The head of the 1 ← 0 band of ²⁸Si¹²C⁻

For the ²Σ⁺ state of ²⁸Si¹²C⁻, with electron spin ignored, let ρ = r/(1.691 Å) > 0 be the scaled bond length and z = 1 − 1/ρ. At rotational quantum number J, in cm⁻¹,

H_J = 0.702(−d²/dρ² + J(J + 1)/ρ²) + V, V = 368900z² − 335000z³ − 600000z⁴ + 7000z⁵ + 9500000z⁶.

The constant B = 0.702 belongs to the reduced mass 8.3979 u. V was fitted to CCSD(T)/def2-TZVPPD energies from 1.45 to 2.02 Å (rms error 5 cm⁻¹ about its unrounded minimum) and made to keep a single well outside that range; the rounded numbers define H_J.

Its eigenvalues are E(v, J), v = 0, 1, …. The R branch has lines R(J) = E(1, J + 1) − E(0, J). Find a J at which they stop rising and turn back, and prove it. All claims are about this model, not about experiment.

Bounds, including derived ones, are rounded outwards (lower ones down, upper ones up). Widths come from the rounded bounds, not all of which are printed.

An uncertified grid solution has rotational constants B₀ = 0.699217 and B₁ = 0.693614. With m = J + 1 the lines are then near 1004.36 + 1.392831m − 0.005603m², highest at J ≈ 123.3. The centrifugal term −4Dm³, with D = 0.702²/368900 = 1.34×10⁻⁶, moves this to 106.7, and the grid's own lines peak at J = 103. A proof needs opposite signs for

R(103) − R(102) = E(1, 104) − E(1, 103) − E(0, 103) + E(0, 102),
R(104) − R(103) = E(1, 105) − E(1, 104) − E(0, 104) + E(0, 103).

Upper bounds alone decide neither. Sharp lower bounds up to v = 1 need a rough one on v = 2. Sturm's theorem gives V ≥ 275000(z + 0.004)² − 18 on z < 1. This Kratzer potential has the exact levels 275000·1.004²·(1 − g/n²) − 18, with g = 275000/0.702 = 391737.892 and n = v + ½ + √(g + (J + ½)²). Hence E(2, 102) ≥ 9338 (n = 636.727200), E(2, 103) ≥ 9474 (n = 636.889582), E(2, 104) ≥ 9612 (n = 637.053498) and E(2, 105) ≥ 9751 (n = 637.218947).

At J = 104, the 2 functions ρ^(704.3 + k) exp(−686ρ), k = 0, 1, have Ritz values θ = 7982.69, 8924.75, rounded up. The residuals (H − θᵢ)φᵢ of the Ritz vectors have the Gram matrix

G ≈ [275.3, −84.04; −84.04, 1037].

The distances to 9612 are d = 1629, 687.3. Lehmann's lower bounds are the eigenvalues of the matrix form of Temple's formula,

θᵢδᵢⱼ − Gᵢⱼ/√(dᵢdⱼ) ≈ [7982.52, 0.08; 0.08, 8923.23],

namely E(0, 104) ≥ 7982.51 and E(1, 104) ≥ 8923.23.

The table's first two rows take their upper bounds from ρ^704.3 to ρ^705.3, times exp(−686ρ), and each later row adds one power at either end. Widths of enclosures are relative to 2B = 1.404, the spacing of lines near the band's origin. Bounds that are not printed are kept to 6 decimals. Lehmann's times leave out optimizing the Kratzer potential and the exponents.

lower bounds | width of E(0, 104) | width of E(1, 104) | R(103) − R(102) | R(104) − R(103) | time
Kratzer | 4150% | 11000% | [−213, 213] | [−213, 213] | 200 ms
Lehmann, 2 functions | 13% | 108% | [−1.9, 1.8] | [−1.8, 1.8] | 20 ms
Lehmann, 4 functions | 0.055% | 105% | [−1.5, 1.5] | [−1.5, 1.5] | 20 ms
Lehmann, 6 functions | 0.0058% | 0.093% | [0.0066, 0.0096] | [−0.0094, −0.0066] | 30 ms
Lehmann, 8 functions | 7.1×10⁻⁵% | 0.0062% | [0.00794, 0.00811] | [−0.00814, −0.00794] | 30 ms
Lehmann, 10 functions | 7.1×10⁻⁵% | 7.1×10⁻⁵% | [0.008029, 0.008033] | [−0.008037, −0.008033] | 40 ms

Both signs are first decided with 6 functions. The last row gives

J | E(0, J) | E(1, J + 1) | R(J)
102 | [7705.006089, 7705.006090] | [8786.184057, 8786.184058] | [1081.177967, 1081.177969]
103 | [7843.185250, 7843.185251] | [8924.371249, 8924.371250] | [1081.185998, 1081.186000]
104 | [7982.590472, 7982.590473] | [9063.768436, 9063.768437] | [1081.177963, 1081.177965]

So the R branch of ²⁸Si¹²C⁻ turns back at J = 103, about 76.8 cm⁻¹ above the band's origin. The rigid estimate 123.3 is 20 lines too late, and the corrected one, 106.7, is 4 lines too late.

Gaps and ratios use the printed bounds unless stated. Intermediate decimals and uncertified values are each rounded from full precision.